Weighted cluster bounds for the site-dependent Hubbard model on a chain with triangles, pentagons and four sites per cell at n = 1

Spin-½ electrons move on an infinite one-dimensional lattice with sites A, B, C and D in each cell. Each cell's bonds, with the far end's cell offset in brackets, are of four types:
  α: A–B, B–C
  β: A–C
  γ: B–D, B–D(1)
  δ: A–C(1)
Coordination numbers are 3 for A and C, 4 for B, and 2 for D.

  H = −Σ_bonds t T_ij + Σ_sites U d_i,

with T_ij = Σ_σ (c†_iσ c_jσ + h.c.), n_i = n_i↑ + n_i↓ and d_i = n_i↑ n_i↓. Here t = 1; U = 2 on A and C; U = −4 on B and D. There is n = 1 electron per site, and e is the ground-state energy per site. How well do clusters of 2 to 7 sites, and stars, bound e from below?

Bounds are rounded outwards (lower ones down, upper ones up), and levels are rounded down unless marked “about”. Unless stated otherwise, gaps and percentages come from the printed numbers.

Single bonds. Sharing each site's terms equally among its bonds writes H − μ Σ n_i, with μ = −1.5, as a sum of two-site operators h.
  α, 2 per cell (1 = A, 2 = B): h = −T_12 + (2/3) d_1 − d_2 + 0.5 n_1 + 0.375 n_2. With N = 0 to 4 electrons the lowest levels are 0, 0.4375 − 0.0625√257 ≥ −0.5645, −1.4437, −0.1968 and 17/12.
  β, 1 per cell (1 = A, 2 = C): h = −T_12 + (2/3)(d_1 + d_2) + 0.5(n_1 + n_2). The levels are 0, −0.5, 4/3 − (1/3)√37 ≥ −0.6943, 7/6 and 10/3.
  γ, 2 per cell (1 = B, 2 = D): h = −T_12 − d_1 − 2 d_2 + 0.375 n_1 + 0.75 n_2. The levels are 0, 0.5625 − 0.0625√265 ≥ −0.4550, −1.7686, 0.1875 − 0.0625√281 ≥ −0.8602 and −0.75.
  δ, 1 per cell (1 = A, 2 = C): the same h as β.
A cell has ⟨Σ n_i⟩ = 4, so e ≥ [2 × (−1.4437) − 0.6943 + 2 × (−1.7686) − 0.6943 − 1.5 × 4]/4 = −3.4533.

Stars. Give each site its own terms, with μ = −1.4, and half of each of its bonds. Its neighbours then enter through a single orbital 2, with hopping ½√(Σt²).
  A and C: Σt² = 3 × 1², so h = −√0.75 T_12 + 2 d_1 + 1.4 n_1, with lowest levels 0, 0.7 − 0.2√31 ≥ −0.4136, −0.7834, 3.1 − 0.2√91 ≥ 1.1921 and 4.8 for N = 0 to 4.
  B: Σt² = 4 × 1², so h = −T_12 − 4 d_1 + 1.4 n_1, with lowest levels 0, 0.7 − 0.1√149 ≥ −0.5207, −2.0221, 0.1 − 0.1√269 ≥ −1.5402 and −1.2 for N = 0 to 4.
  D: Σt² = 2 × 1², so h = −√0.5 T_12 − 4 d_1 + 1.4 n_1, with lowest levels 0, 0.7 − 0.3√11 ≥ −0.2950, −1.6170, 0.1 − 0.1√219 ≥ −1.3799 and −1.2 for N = 0 to 4.
So e ≥ [2 × (−0.7834) − 2.0221 − 1.6170 − 1.4 × 4]/4 ≥ −2.7015.

Upper bounds come from trial states. Uncorrelated sites, filled at random so as to minimize just the on-site terms, have energy −2. A Hartree–Fock state with no appreciable local spins and about equal densities on equivalent sites gives e ≤ −2.4031. Matrix-product states of bond dimension 16, 40 and 100 give e ≤ −2.4270, −2.4297 and −2.4298. A gap is the distance from a lower bound to −2.4298, relative to the energy −2 + 2.4298 = 0.4298 gained over the uncorrelated sites.

Anderson's clusters. Averaging a ground state over the lattice's symmetries keeps its energy and gives equivalent terms equal means. The equivalent sites are A ~ C. So if a cluster operator h has the same total coefficient, for each type of term, as one cell of H − μ Σ n_i, then 4e − 4μ = ⟨h⟩, which is at least the lowest level λ of h over all sectors of particle number and Sᶻ. Each bound has its own best μ, and a cluster's means refer to a mixture of the lowest states of h with the right density. Several clusters (I, II, …) may share h, and then their λ add. In equal sharing, each of them counts once for every symmetric copy that it has per cell. The table gives the lower bound on e when each total is shared equally, and when the shares are optimized. Sites are named by position, so B1 is site B of cell 1.
row | sites | shape | bonds | largest sector | equal weights | optimized | gap | seconds
(a) | A0 B0 C0; A0 B0 D1; A0 B0 C1 | triangle; path; path | 2α 1β; 1α 1γ; 1α 1δ | 9 | −2.9101 | −2.7435 | 73% | 0.2
(b) | A0 B0 C0; B0 B1 D1; A0 C0 C1 | triangle; path; path | 2α 1β; 2γ; 1β 1δ | 9 | −2.9146 | −2.7215 | 68% | 0.1
(c) | A0 B0 C0 D0; A0 B0 C0 C1 | triangle, one dangling site; triangle, one dangling site | 2α 1β 1γ; 2α 1β 1δ | 36 | −2.7576 | −2.5981 | 39% | 0.2
(d) | A0 B0 C0 C1; B0 D0 B1 D1 | triangle, one dangling site; path | 2α 1β 1δ; 3γ | 36 | −2.7062 | −2.5769 | 34% | 0.2
(e) | A0 B0 C0 C1 D1 | triangle, two dangling sites | 2α 1β 1γ 1δ | 100 | −2.5704 | −2.5435 | 26% | 0.1
(f) | A0 B0 C0 B1 C1 D1 | triangle, 5-ring | 3α 1β 2γ 1δ | 400 | −2.5686 | −2.5092 | 18% | 0.5
(g) | A0 B0 C0 D0 C1 D1 | triangle, three dangling sites | 2α 1β 2γ 1δ | 400 | −2.5420 | −2.5147 | 20% | 0.4
(h) | A0 B0 C0 A1 B1 C1 D1 | two triangles, 5-ring | 4α 2β 2γ 1δ | 1225 | −2.5217 | −2.4784 | 11% | 0.8
(i) | A0 A1 B1 C1 D1 C2 D2 | triangle, four dangling sites | 2α 1β 2γ 2δ | 1225 | −2.5211 | −2.4761 | 11% | 0.8
Optimized, (f) with 6 sites beats every equal-weight row. At equal size, optimized (i) beats (h) despite having fewer bonds.

Number the sites as listed, from 1. Row (a) has bonds α 12 23, β 13 in I, α 12, γ 23 in II and α 12, δ 13 in III. Its optimized weights, at μ = −0.64, round to
  h on I = −1.1(T_12 + T_23)/2 − T_13 + 2.34(d_1 + d_3)/2 − 1.12 d_2 − 0.24(n_1 + n_3)/2.
  h on II = −0.69 T_12 − 2 T_23 + 0.57 d_1 − 2.58 d_2 − 4 d_3 + 0.18 n_1 + 0.57 n_2 + 0.64 n_3.
  h on III = −0.21 T_12 − T_13 + 0.67 d_1 + 0.42 d_3 − 0.3 d_2 + 0.7 n_1 + 0.64 n_3 + 0.07 n_2.
With 0, 1, 2, … electrons the lowest levels are about 0.00, −1.52, −2.867, −2.80, −2.865, −1.31, 0.74 on I; 0.00, −1.54, −4.956, −4.956, −4.947, −4.21, −3.23 on II; 0.00, −0.38, −0.595, −0.597, −0.594, 1.37, 3.61 on III. The proved minima give e ≥ [−2.8675 − 4.9556 − 0.5972 − 0.64 × 4]/4 ≥ −2.7451. A separate certificate, not shown, has less rounded coefficients, and its own minima over all particle numbers give −2.7435.

Row (e) has bonds α 12 23, β 13, γ 25, δ 14. Its optimized weights, at μ = −0.46, round to
  h = −1.28 T_12 − 0.72 T_23 − T_13 − 2 T_25 − T_14 + 2.15 d_1 + 1.46 d_3 + 0.39 d_4 − 4 d_2 − 4 d_5 + 0.87 n_1 − 0.14 n_3 + 0.19 n_4 + 0.46 n_2 + 0.46 n_5.
The levels are about 0.00, −2.32, −6.21, −7.23, −8.333, −8.335, −8.337, −7.97, −6.91, −4.19, −0.32. The proved minimum gives e ≥ [−8.3373 − 0.46 × 4]/4 ≥ −2.5444. A separate certificate with less rounded coefficients gives −2.5435.

Row (f) has bonds α 12 23 45, β 13, γ 26 46, δ 15. Its optimized weights, at μ = −0.79, round to
  h = −1.29 T_12 − 0.83 T_23 + 0.12 T_45 − T_13 − 1.35 T_26 − 0.65 T_46 − T_15 + 2.36 d_1 + 1.42 d_3 + 0.22 d_5 − 3.95 d_2 − 0.05 d_4 − 4 d_6 + 1.17 n_1 + 0.11 n_3 + 0.3 n_5 + 0.91 n_2 − 0.12 n_4 + 0.79 n_6.
The levels are about 0.00, −1.77, −4.61, −5.54, −6.874, −6.875, −6.877, −6.855, −6.79, −6.20, −4.92, −1.98, 2.32. The proved minimum gives e ≥ [−6.8775 − 0.79 × 4]/4 ≥ −2.5094. A separate certificate with less rounded coefficients gives −2.5092.

Row (i) has bonds α 23 34, β 24, γ 35 37, δ 14 26. In its certificate, at μ = −0.8, h is the sum over rows of the coefficient times the average of the operators.
operators | equal share | mean at equal shares (uncertified) | optimized coefficient, rounded
d_i on A and C, total 4:
  d_1, d_6 | 1/2 | 0.003 | −0.01
  d_2, d_4 | 1/2 | 0.07 | 4.01
n_i on A and C, total 1.6:
  n_1, n_6 | 1/2 | 0.21 | 0.24
  n_2, n_4 | 1/2 | 0.56 | 1.36
The terms that leave no choice add −2(T_23 + T_34)/2 − T_24 − 2(T_35 + T_37)/2 − (T_14 + T_26)/2 − 4 d_3 − 4(d_5 + d_7)/2 + 0.8 n_3 + 0.8(n_5 + n_7)/2.
The levels are about 0.00, −1.72, −4.61, −4.98, −5.68, −6.05, −6.703, −6.705, −6.706, −6.64, −6.64, −5.63, −4.40, −1.35, 2.40. The proved minimum gives e ≥ [−6.7059 − 0.8 × 4]/4 ≥ −2.4765. A separate certificate with less rounded coefficients gives −2.4761. Equal weights let ⟨n_2⟩ exceed ⟨n_1⟩ by 0.35, and the optimum brings both to about 0.46.

Reweighting (i) gains 0.0450, or 49% of its gap at equal weights. By the unrounded bounds of separate runs, reweighting only n_i gives 67% of that gain and only d_i gives 55%.

The gap 0.0463 of (i) splits among the terms of H by the difference of their uncertified means:
term | coefficient per site | mean in the bound | in the best trial state | part of the gap
T_ij on α bonds | −0.5 | 1.0508 | 1.0943 | −0.022
T_ij on β bonds | −0.25 | 0.8189 | 0.6926 | 0.032
T_ij on γ bonds | −0.5 | 0.6881 | 0.4469 | 0.121
T_ij on δ bonds | −0.25 | 0.5904 | 0.4378 | 0.038
d_i on A and C | 1 | 0.0395 | 0.0300 | −0.010
d_i on B | −1 | 0.4722 | 0.5328 | −0.061
d_i on D | −1 | 0.8216 | 0.8739 | −0.052

Result: −2.4761 ≤ e ≤ −2.4298, a gap of 11%. The lower bound comes from the separate certificate for row (i). The best mean-field energy found, −2.4031, is too high by 0.0267 to 0.0730.